Going beyond T2′ by ruling out fractions of an electron

Example 1: the cation BH₃N⁺ (SMILES B=[NH2+]) with its B–N bond stretched to 2.70 Å, in 6-31G

The cation BH₃N⁺ (SMILES B=[NH2+]), with its B–N bond stretched from 1.29 to 2.70 Å. Its nuclei are fixed at these points, in Å:
B 0 0 −1.624
N 0 0 1.076
H3 0 0 −2.774
H4 0 −0.831 1.678
H5 0 0.831 1.678
We keep 10 electrons in 22 localized RHF/6-31G orbitals, and freeze 4 core electrons. They are 5 filled, 6 empty valence and 11 outer.

H is the Hamiltonian in these orbitals, defined by its integrals rounded to doubles, and E₀ is its lowest singlet energy, in this finite basis and not the continuum. Energies are in millihartree, measured from the Hartree–Fock energy, rounded to −80.23347 hartree. Hartree–Fock means the solution that our iterations reach, which need not be the lowest. Bounds are proved, rounding errors included, and other numbers are only computed. The bounds are rounded outwards, and the windows between them come from the printed numbers, as do percentages. A solve can stop short of its optimum, usually by under 0.1 millihartree, so two solves of the same program can differ slightly.

A lower bound L comes from a semidefinite program that writes H − L as a sum of squares, plus terms that vanish at this electron number and spin. The P, Q and G conditions supply the squares O†O in which O is a sum of terms a_p a_q (P), of terms a†_p a†_q (Q), or of terms a†_p a_q and a constant (G). The T2′ condition supplies (C + u)†(C + u) + (C + v)(C + v)†, whose three-body parts cancel. Here C is a sum of cubic terms a†_p a_q a_r, and u and v are sums of single annihilators. We use the doublet part of T2′, in which C has spin ½ and is a sum of terms E_pq a_r, where E_pq = a†_p↑ a_q↑ + a†_p↓ a_q↓. The dual program minimizes the energy over one- and two-electron density matrices that give the vanishing terms a zero mean and no allowed square a negative one. No real state need have these relaxed density matrices.

An upper bound comes from a trial state, for which we try two or more choices of orbitals and starting point, suggested by a rough solve with T2′, and keep the most promising. Apart from the bound, we compute the state's second-order perturbation correction, from a random sample of its terms if there are too many to sum. After the rough solve, each solve starts near the trial state's density matrices or from an earlier solution, so a relaxed value that hardly affects the lower bound can stay too close to the trial state's.

A selected-CI trial state of about 1 million determinants in natural orbitals gives E₀ ≤ −273.6, and second-order perturbation theory would lower its energy by 0.03. P, Q and G give E₀ ≥ −327.1, so the window between the bounds is 53.5 wide. Adding T2′ gives E₀ ≥ −279.7, a window of 6.1. The rest of T2′, and the T1 condition, whose C is a sum of terms a_p a_q a_r, would together add 2.1.

To see what the relaxed density matrices of T2′ still get wrong, we recombine the orbitals into orthonormal ones that each lie on one atom. An arrow gives the neighbour that a hybrid points to. Outer orbitals lie beyond the valence shells.
number | orbital | occupation in the trial state | relaxed
1 | sp(B→N) | 1.12 | 1.15
2 | p(N→B) | 1.73 | 1.67
3 | sp(B→H3) | 1.05 | 1.03
4 | s(H3) | 0.86 | 0.87
5 | px(N) | 0.99 | 0.94
6 | sp(N→H4) | 1.31 | 1.32
7 | s(H4) | 0.75 | 0.74
8 | sp(N→H5) | 1.31 | 1.32
9 | s(H5) | 0.75 | 0.74
10 | py(B) | 0.02 | 0.04
11 | px(B) | 0.02 | 0.10
12–15 | outer(B) | 0.02 | 0.02
16–19 | outer(N) | 0.04 | 0.04
20 | outer(H3) | 0.00 | 0.00
21 | outer(H4) | 0.00 | 0.00
22 | outer(H5) | 0.00 | 0.00

The number N_A of electrons in any set A of these orbitals has integer eigenvalues, so (N_A − k)(N_A − k − 1) ≥ 0 for every integer k. If N_A has the mean k + f, with 0 ≤ f < 1, this says that its variance is at least f(1 − f). That is a condition on the two-electron density matrix, but P, Q, G and T2′ don't always imply it. Where it fails, we let X be the sum of the most violated of these operators, and bound H − μX, which lies below H for μ ≥ 0. The bound is concave in μ, and its slope is minus the relaxed mean of X. So the first slope limits the gain, and the best μ is where that mean changes sign. We round the largest possible gains up.

Each of up to four rounds tests one or more sets that hold all the orbitals of an atom or a fragment. Later rounds skip those that were far from violated, but always keep the tightest. Each round also runs a local search over all sets from 300 random starts, but we list and use the set that this finds only if it is violated by at least 0.01, and by 15% more than the others. We start at the μ whose largest possible gain is about 45% of the distance from the bound to the trial energy with its second-order correction, and choose up to five more from the results so far and the distance that is left.

Round 1.
set | mean and variance in the trial state | relaxed | relaxed variance − f(1 − f)
A1 = {1, 3, 4, 10–15, 20}, on B and H3 | 3.096, 0.106 | 3.216, 0.089 | 0.089 − 0.216·0.784 = −0.080
A2 = {1, 3, 10–15}, on B | 2.232, 0.494 | 2.344, 0.482 | 0.482 − 0.344·0.656 = 0.256
A3 = {2, 5, 6, 8, 16–19}, on N | 5.390, 0.813 | 5.295, 0.795 | 0.795 − 0.295·0.705 = 0.587
Take X = (N_A1 − 3)(N_A1 − 4), whose relaxed mean is −0.080.
μ | largest possible gain | E₀ ≥ | gain | relaxed mean of N_A1 | of X
34 | 2.8 | −277.8 | 1.9 | 3.16 | −0.031
61 | 4.9 | −277.2 | 2.5 | 3.13 | −0.002
68 | 5.5 | −277.2 | 2.5 | 3.12 | 0.005
We keep μ = 61, which leaves a window of 3.6.

Round 2, keeping what we have subtracted so far.
set | mean and variance in the trial state | relaxed | relaxed variance − f(1 − f)
A1 | 3.096, 0.106 | 3.128, 0.110 | 0.110 − 0.128·0.872 = −0.002
A2 | 2.232, 0.494 | 2.261, 0.498 | 0.498 − 0.261·0.739 = 0.305
Too little violation is left in these sets to be worth another round.

So the best try gives −277.2 ≤ E₀ ≤ −273.6, and these inequalities have closed 41% of the window that T2′ left.

Example 2: nitrous acid with its O1–N bond stretched to 3.20 Å, in 6-31G

The definitions and methods carry over from above, with every symbol now referring to this example.

Nitrous acid (HNO₂, SMILES ON=O, with its heavy atoms numbered from the left), with its O1–N bond stretched from 1.33 to 3.20 Å. Its nuclei are fixed at these points, in Å:
O1 −0.558 −2.121 0
N 0.8 0.776 0
O3 0.051 1.705 0
H −1.544 −2.102 0
We keep 18 electrons in 26 localized RHF/6-31G orbitals, and freeze 6 core electrons. They are 9 filled, 4 empty valence and 13 outer.

Energies are in millihartree, measured from the Hartree–Fock energy, rounded to −204.30935 hartree.

A selected-CI trial state of about 1 million determinants in natural orbitals gives E₀ ≤ −561.7, and second-order perturbation theory would lower its energy by 4.3. P, Q and G give E₀ ≥ −675.3, so the window between the bounds is 113.6 wide. Adding T2′ gives E₀ ≥ −579.1, a window of 17.4. The rest of T2′, and the T1 condition, whose C is a sum of terms a_p a_q a_r, would together add 3.4.

To see what the relaxed density matrices of T2′ still get wrong, we recombine the orbitals into orthonormal ones that each lie on one atom.
number | orbital | occupation in the trial state | relaxed
1 | s(O1) | 1.98 | 1.98
2 | pz(O1) | 1.98 | 1.53
3 | p(O1→N) | 0.99 | 1.52
4 | p(N→O1) | 1.31 | 0.99
5 | sp(O1→H) | 1.32 | 1.31
6 | s(H) | 0.68 | 0.69
7 | s(N) | 1.97 | 1.96
8 | sp(N→O3) | 0.87 | 0.87
9 | sp(O3→N) | 1.14 | 1.14
10 | pz(N) | 0.74 | 1.02
11 | pz(O3) | 1.26 | 1.45
12 | p(O3) | 1.67 | 1.44
13 | sp(O3) | 1.98 | 1.98
14–17 | outer(O1) | 0.04 | 0.05
18–21 | outer(N) | 0.03 | 0.04
22–25 | outer(O3) | 0.03 | 0.04
26 | outer(H) | 0.00 | 0.00

Round 1.
set | mean and variance in the trial state | relaxed | relaxed variance − f(1 − f)
A1 = {1–3, 5, 6, 14–17, 26}, on O1 and H | 7.002, 0.014 | 7.084, 0.014 | 0.014 − 0.084·0.916 = −0.063
A2 = {1–3, 5, 14–17}, on O1 | 6.322, 0.389 | 6.391, 0.391 | 0.391 − 0.391·0.609 = 0.153
A3 = {4, 7, 8, 10, 18–21}, on N | 4.919, 0.721 | 4.874, 0.708 | 0.708 − 0.874·0.126 = 0.598
A4 = {9, 11–13, 22–25}, on O3 | 6.079, 0.714 | 6.043, 0.702 | 0.702 − 0.043·0.957 = 0.661
Take X = (N_A1 − 7)(N_A1 − 8), whose relaxed mean is −0.063.
μ | largest possible gain | E₀ ≥ | gain | relaxed mean of N_A1 | of X
93 | 5.9 | −578.5 | 0.6 | 6.93 | 0.103
61 | 3.9 | −576.9 | 2.2 | 7.01 | 0.006
37 | 2.4 | −577.3 | 1.8 | 7.05 | −0.033
We keep μ = 61, which leaves a window of 15.2.

Round 2, keeping what we have subtracted so far.
set | mean and variance in the trial state | relaxed | relaxed variance − f(1 − f)
A1 | 7.002, 0.014 | 7.008, 0.014 | 0.014 − 0.008·0.992 = 0.006
A2 | 6.322, 0.389 | 6.326, 0.387 | 0.387 − 0.326·0.674 = 0.167
A5 = {10, 11, 21, 25}, found by a search | 2.013, 0.027 | 2.510, 0.210 | 0.210 − 0.510·0.490 = −0.040
Take X = (N_A5 − 2)(N_A5 − 3), whose relaxed mean is −0.040.
μ | largest possible gain | E₀ ≥ | gain | relaxed mean of N_A5 | of X
120 | 4.8 | −604.4 | −27.5 | 2.77 | 0.844
84 | 3.4 | −586.8 | −9.9 | 2.59 | 0.310
46 | 1.9 | −578.3 | −1.4 | 2.51 | 0.142
28 | 1.2 | −576.6 | 0.3 | 2.51 | 0.047
19 | 0.8 | −576.4 | 0.5 | 2.51 | 0.006
We keep μ = 19, which leaves a window of 14.7.

Round 3, keeping what we have subtracted so far.
set | mean and variance in the trial state | relaxed | relaxed variance − f(1 − f)
A1 | 7.002, 0.014 | 7.008, 0.015 | 0.015 − 0.008·0.992 = 0.007
A2 | 6.322, 0.389 | 6.326, 0.388 | 0.388 − 0.326·0.674 = 0.168
A6 = {1, 2, 5, 6, 14, 15, 17, 26}, found by a search | 5.996, 0.008 | 5.490, 0.239 | 0.239 − 0.490·0.510 = −0.011
Too little violation is left in these sets to be worth another round.

So the best try gives E₀ ≥ −576.4, and these inequalities have closed 16% of the window that T2′ left. Using T1 and the rest of T2′ instead does better, and gives −575.7 ≤ E₀ ≤ −561.7. We haven't combined the two.

Example 3: H₇⁻ on a cubic lattice with spacing 2.10 Å (singlet), in 6-31G

The definitions and methods carry over from above, with every symbol now referring to this example.

H₇⁻, on the sites (0,1,1), (0,2,1), (1,0,1), (1,1,1), (2,0,0), (2,0,1), (2,1,1) of a cubic lattice with spacing 2.10 Å. Its nuclei are fixed at these points, in Å:
H1 −0.039 −0.997 2.283
H2 −0.364 0.647 3.548
H3 0.497 −1.342 −0.617
H4 0.172 0.302 0.647
H5 −1.356 −0.169 −2.62
H6 0.708 −0.043 −2.253
H7 0.383 1.602 −0.989
We keep all 8 electrons in 14 localized RHF/6-31G orbitals. They are 4 filled, 3 empty valence and 7 outer.

Energies are in millihartree, measured from the Hartree–Fock energy, rounded to −3.21510 hartree.

A selected-CI trial state of about 200,000 determinants in atom-centred orbitals gives E₀ ≤ −304.1, and second-order perturbation theory would lower its energy by 0.01. P, Q and G give E₀ ≥ −354.1, so the window between the bounds is 50.0 wide. Adding T2′ gives E₀ ≥ −325.1, a window of 21.0. The rest of T2′, and the T1 condition, whose C is a sum of terms a_p a_q a_r, would together add 11.5.

To see what the relaxed density matrices of T2′ still get wrong, we recombine the orbitals into orthonormal ones that each lie on one atom.
number | orbital | occupation in the trial state | relaxed
1 | s(H1) | 1.21 | 1.18
2 | s(H2) | 1.10 | 1.16
3 | s(H3) | 1.14 | 1.11
4 | s(H4) | 1.13 | 1.09
5 | s(H5) | 1.04 | 1.10
6 | s(H6) | 1.06 | 1.15
7 | s(H7) | 1.27 | 1.14
8 | outer(H1) | 0.01 | 0.01
9 | outer(H2) | 0.01 | 0.01
10 | outer(H3) | 0.01 | 0.01
11 | outer(H4) | 0.01 | 0.01
12 | outer(H5) | 0.01 | 0.01
13 | outer(H6) | 0.01 | 0.01
14 | outer(H7) | 0.01 | 0.01

Round 1.
set | mean and variance in the trial state | relaxed | relaxed variance − f(1 − f)
A1 = {1, 8}, on H1 | 1.218, 0.239 | 1.191, 0.231 | 0.231 − 0.191·0.809 = 0.076
A2 = {2, 9}, on H2 | 1.110, 0.129 | 1.171, 0.181 | 0.181 − 0.171·0.829 = 0.039
A3 = {3, 10}, on H3 | 1.148, 0.171 | 1.115, 0.152 | 0.152 − 0.115·0.885 = 0.050
A4 = {4, 11}, on H4 | 1.139, 0.267 | 1.103, 0.197 | 0.197 − 0.103·0.897 = 0.105
A5 = {5, 12}, on H5 | 1.043, 0.084 | 1.112, 0.136 | 0.136 − 0.112·0.888 = 0.037
A6 = {6, 13}, on H6 | 1.070, 0.182 | 1.159, 0.227 | 0.227 − 0.159·0.841 = 0.093
A7 = {7, 14}, on H7 | 1.273, 0.241 | 1.150, 0.176 | 0.176 − 0.150·0.850 = 0.048
A8 = {1, 2, 8, 9}, found by a search | 2.328, 0.242 | 2.362, 0.121 | 0.121 − 0.362·0.638 = −0.110
Take X = (N_A8 − 2)(N_A8 − 3), whose relaxed mean is −0.110.
μ | largest possible gain | E₀ ≥ | gain | relaxed mean of N_A8 | of X
85 | 9.4 | −321.4 | 3.7 | 2.25 | 0.022
42 | 4.7 | −321.9 | 3.2 | 2.31 | −0.040
64 | 7.1 | −321.3 | 3.8 | 2.28 | −0.005
We keep μ = 64, which leaves a window of 17.2.

Round 2, keeping what we have subtracted so far.
set | mean and variance in the trial state | relaxed | relaxed variance − f(1 − f)
A1 | 1.218, 0.239 | 1.167, 0.222 | 0.222 − 0.167·0.833 = 0.083
A2 | 1.110, 0.129 | 1.108, 0.131 | 0.131 − 0.108·0.892 = 0.035
A3 | 1.148, 0.171 | 1.126, 0.158 | 0.158 − 0.126·0.874 = 0.048
A4 | 1.139, 0.267 | 1.149, 0.236 | 0.236 − 0.149·0.851 = 0.109
A5 | 1.043, 0.084 | 1.122, 0.142 | 0.142 − 0.122·0.878 = 0.035
A6 | 1.070, 0.182 | 1.163, 0.229 | 0.229 − 0.163·0.837 = 0.093
A7 | 1.273, 0.241 | 1.165, 0.185 | 0.185 − 0.165·0.835 = 0.047
A9 = {5–7, 12–14}, found by a search | 3.386, 0.283 | 3.450, 0.174 | 0.174 − 0.450·0.550 = −0.074
Take X = (N_A9 − 3)(N_A9 − 4), whose relaxed mean is −0.074.
μ | largest possible gain | E₀ ≥ | gain | relaxed mean of N_A9 | of X
100 | 7.4 | −328.9 | −7.6 | 3.44 | 0.388
68 | 5.1 | −321.6 | −0.3 | 3.42 | 0.116
41 | 3.1 | −320.0 | 1.3 | 3.43 | 0.018
23 | 1.8 | −320.2 | 1.1 | 3.44 | −0.033
We keep μ = 41, which leaves a window of 15.9.

Round 3, keeping what we have subtracted so far.
set | mean and variance in the trial state | relaxed | relaxed variance − f(1 − f)
A1 | 1.218, 0.239 | 1.168, 0.221 | 0.221 − 0.168·0.832 = 0.081
A2 | 1.110, 0.129 | 1.113, 0.135 | 0.135 − 0.113·0.887 = 0.035
A3 | 1.148, 0.171 | 1.144, 0.173 | 0.173 − 0.144·0.856 = 0.050
A4 | 1.139, 0.267 | 1.144, 0.241 | 0.241 − 0.144·0.856 = 0.118
A5 | 1.043, 0.084 | 1.103, 0.128 | 0.128 − 0.103·0.897 = 0.036
A6 | 1.070, 0.182 | 1.144, 0.222 | 0.222 − 0.144·0.856 = 0.099
A7 | 1.273, 0.241 | 1.183, 0.200 | 0.200 − 0.183·0.817 = 0.050
A10 = {3, 5, 6, 12, 13}, found by a search | 3.253, 0.230 | 3.382, 0.161 | 0.161 − 0.382·0.618 = −0.075
Take X = (N_A10 − 3)(N_A10 − 4), whose relaxed mean is −0.075.
μ | largest possible gain | E₀ ≥ | gain | relaxed mean of N_A10 | of X
94 | 7.1 | −326.6 | −6.6 | 3.37 | 0.392
65 | 4.9 | −320.2 | −0.2 | 3.33 | 0.113
38 | 2.9 | −318.6 | 1.4 | 3.34 | 0.011
21 | 1.6 | −318.8 | 1.2 | 3.35 | −0.030
We keep μ = 38, which leaves a window of 14.5.

Round 4, keeping what we have subtracted so far.
set | mean and variance in the trial state | relaxed | relaxed variance − f(1 − f)
A1 | 1.218, 0.239 | 1.183, 0.229 | 0.229 − 0.183·0.817 = 0.079
A2 | 1.110, 0.129 | 1.114, 0.134 | 0.134 − 0.114·0.886 = 0.033
A3 | 1.148, 0.171 | 1.139, 0.172 | 0.172 − 0.139·0.861 = 0.052
A4 | 1.139, 0.267 | 1.144, 0.244 | 0.244 − 0.144·0.856 = 0.121
A5 | 1.043, 0.084 | 1.084, 0.113 | 0.113 − 0.084·0.916 = 0.036
A6 | 1.070, 0.182 | 1.125, 0.214 | 0.214 − 0.125·0.875 = 0.105
A7 | 1.273, 0.241 | 1.210, 0.215 | 0.215 − 0.210·0.790 = 0.049
Too little violation is left in these sets to be worth another round.

So the best try gives E₀ ≥ −318.6, and these inequalities have closed 31% of the window that T2′ left. Using T1 and the rest of T2′ instead does better, and gives −313.6 ≤ E₀ ≤ −304.1. We haven't combined the two.

Example 4: the nitrite ion with its N–O3 bond stretched to 2.20 Å, in 6-31G

The definitions and methods carry over from above, with every symbol now referring to this example.

The nitrite ion (NO₂⁻, SMILES O=N[O-], with its heavy atoms numbered from the left), with its N–O3 bond stretched from 1.27 to 2.20 Å. Its nuclei are fixed at these points, in Å:
O1 0.133 −1.356 0
N −0.607 −0.321 0
O3 0.398 1.636 0
We keep 18 electrons in 24 localized RHF/6-31G orbitals, and freeze 6 core electrons. They are 9 filled, 3 empty valence and 12 outer.

Energies are in millihartree, measured from the Hartree–Fock energy, rounded to −203.82490 hartree.

A selected-CI trial state of about 1 million determinants in localized orbitals gives E₀ ≤ −450.4, and second-order perturbation theory would lower its energy by 7.4. P, Q and G give E₀ ≥ −588.1, so the window between the bounds is 137.7 wide. Adding T2′ gives E₀ ≥ −482.0, a window of 31.6. The rest of T2′, and the T1 condition, whose C is a sum of terms a_p a_q a_r, would together add 2.5.

To see what the relaxed density matrices of T2′ still get wrong, we recombine the orbitals into orthonormal ones that each lie on one atom. An arrow gives the neighbour that a hybrid points to.
number | orbital | occupation in the trial state | relaxed
1 | s(O1) | 1.98 | 1.98
2 | p(O1) | 1.62 | 1.64
3 | sp(O1→N) | 1.13 | 1.14
4 | sp(N→O1) | 0.88 | 0.87
5 | pz(O1) | 1.59 | 1.55
6 | pz(N) | 1.19 | 1.13
7 | sp(N) | 1.93 | 1.92
8 | sp(N→O3) | 1.07 | 1.15
9 | p(O3→N) | 1.35 | 1.23
10 | s(O3) | 1.99 | 1.98
11 | pz(O3) | 1.18 | 1.38
12 | p(O3) | 1.98 | 1.89
13–16 | outer(O1) | 0.04 | 0.05
17–20 | outer(N) | 0.04 | 0.04
21–24 | outer(O3) | 0.05 | 0.06

Round 1.
set | mean and variance in the trial state | relaxed | relaxed variance − f(1 − f)
A1 = {9–12, 21–24}, on O3 | 6.542, 0.281 | 6.536, 0.139 | 0.139 − 0.536·0.464 = −0.110
A2 = {1–3, 5, 13–16}, on O1 | 6.360, 0.675 | 6.352, 0.642 | 0.642 − 0.352·0.648 = 0.414
A3 = {4, 6–8, 17–20}, on N | 5.099, 0.809 | 5.111, 0.720 | 0.720 − 0.111·0.889 = 0.621
Take X = (N_A1 − 6)(N_A1 − 7), whose relaxed mean is −0.110.
μ | largest possible gain | E₀ ≥ | gain | relaxed mean of N_A1 | of X
99 | 10.9 | −475.6 | 6.4 | 6.57 | −0.005
110 | 12.1 | −475.7 | 6.3 | 6.58 | 0.009
We keep μ = 99, which leaves a window of 25.2.

Round 2, keeping what we have subtracted so far.
set | mean and variance in the trial state | relaxed | relaxed variance − f(1 − f)
A1 | 6.542, 0.281 | 6.574, 0.239 | 0.239 − 0.574·0.426 = −0.006
A4 = {10–12, 21–24}, found by a search | 5.197, 0.180 | 5.296, 0.183 | 0.183 − 0.296·0.704 = −0.025
Take X = (N_A4 − 5)(N_A4 − 6), whose relaxed mean is −0.025.
μ | largest possible gain | E₀ ≥ | gain | relaxed mean of N_A4 | of X
320 | 8.0 | −3695.7 | −3220.1 | 0.09 | 29.284
210 | 5.3 | −1522.3 | −1046.7 | 2.03 | 11.853
120 | 3.0 | −626.4 | −150.8 | 3.76 | 3.497
76 | 1.9 | −519.3 | −43.7 | 4.12 | 1.873
52 | 1.3 | −482.5 | −6.9 | 4.81 | 0.828
42 | 1.1 | −477.6 | −2.0 | 5.13 | 0.281
No try gains enough to keep, so we stop.
The best μ is smaller than any of these, and could gain at most 1.1.

So the best try gives −475.6 ≤ E₀ ≤ −450.4, and these inequalities have closed 20% of the window that T2′ left.

Example 5: the cation CH₆NS⁺ (SMILES C[SH+]N) with its S–N bond stretched to 2.90 Å, in the valence orbitals of 6-31G

The definitions and methods carry over from above, with every symbol now referring to this example.

The cation CH₆NS⁺ (SMILES C[SH+]N), with its S–N bond stretched from 1.68 to 2.90 Å. Its nuclei are fixed at these points, in Å:
C 0.009 0.245 −1.617
S −0.181 −0.798 −0.151
N 0.245 1.223 1.884
H4 0.825 0.945 −1.466
H5 0.202 −0.396 −2.474
H6 −0.922 0.781 −1.784
H7 1.106 −1.259 −0.128
H8 −0.559 1.836 1.992
H9 0.476 0.834 2.794
We keep 20 electrons in 18 localized RHF/6-31G valence orbitals, freeze 14 core electrons and leave out everything beyond the span of the intrinsic atomic orbitals (built on a minimal ANO-RCC basis). They are 10 filled and 8 empty valence.

Energies are in millihartree, measured from the Hartree–Fock energy, rounded to −492.80304 hartree.

A selected-CI trial state of about 1 million determinants in localized orbitals gives E₀ ≤ −216.3, and second-order perturbation theory would lower its energy by 0.10. P, Q and G give E₀ ≥ −277.7, so the window between the bounds is 61.4 wide. Adding T2′ gives E₀ ≥ −221.5, a window of 5.2. The rest of T2′, and the T1 condition, whose C is a sum of terms a_p a_q a_r, would together add 2.7.

To see what the relaxed density matrices of T2′ still get wrong, we recombine the orbitals into orthonormal ones that each lie on one atom. An arrow gives the neighbour that a hybrid points to.
number | orbital | occupation in the trial state | relaxed
1 | sp(C→S) | 0.86 | 0.87
2 | sp(S→C) | 1.14 | 1.13
3 | sp(C→H4) | 1.17 | 1.17
4 | s(H4) | 0.82 | 0.82
5 | sp(C→H5) | 1.16 | 1.16
6 | s(H5) | 0.82 | 0.82
7 | sp(C→H6) | 1.18 | 1.17
8 | s(H6) | 0.82 | 0.82
9 | sp(S) | 1.98 | 1.97
10 | p(S→N) | 1.20 | 1.28
11 | p(N→S) | 0.88 | 0.86
12 | sp(S→H7) | 1.17 | 1.16
13 | s(H7) | 0.84 | 0.84
14 | sp(N) | 1.96 | 1.92
15 | sp(N→H8) | 1.24 | 1.25
16 | s(H8) | 0.76 | 0.75
17 | sp(N→H9) | 1.24 | 1.25
18 | s(H9) | 0.76 | 0.75

Round 1.
set | mean and variance in the trial state | relaxed | relaxed variance − f(1 − f)
A1 = {11, 14–18}, on N, H8 and H9 | 6.842, 0.158 | 6.776, 0.112 | 0.112 − 0.776·0.224 = −0.062
A2 = {1, 3, 5, 7}, on C | 4.375, 1.340 | 4.376, 1.330 | 1.330 − 0.376·0.624 = 1.095
A3 = {2, 9, 10, 12}, on S | 5.495, 0.862 | 5.543, 0.837 | 0.837 − 0.543·0.457 = 0.589
A4 = {11, 14, 15, 17}, on N | 5.320, 0.792 | 5.269, 0.765 | 0.765 − 0.269·0.731 = 0.568
Take X = (N_A1 − 6)(N_A1 − 7), whose relaxed mean is −0.062.
μ | largest possible gain | E₀ ≥ | gain | relaxed mean of N_A1 | of X
36 | 2.3 | −220.2 | 1.3 | 6.82 | −0.007
45 | 2.8 | −220.2 | 1.3 | 6.83 | 0.002
We keep μ = 45, which leaves a window of 3.9.

Round 2, keeping what we have subtracted so far.
set | mean and variance in the trial state | relaxed | relaxed variance − f(1 − f)
A1 | 6.842, 0.158 | 6.828, 0.145 | 0.145 − 0.828·0.172 = 0.003
Too little violation is left in these sets to be worth another round.

So the best try gives E₀ ≥ −220.2, and these inequalities have closed 25% of the window that T2′ left. Using T1 and the rest of T2′ instead does better, and gives −218.8 ≤ E₀ ≤ −216.3. We haven't combined the two.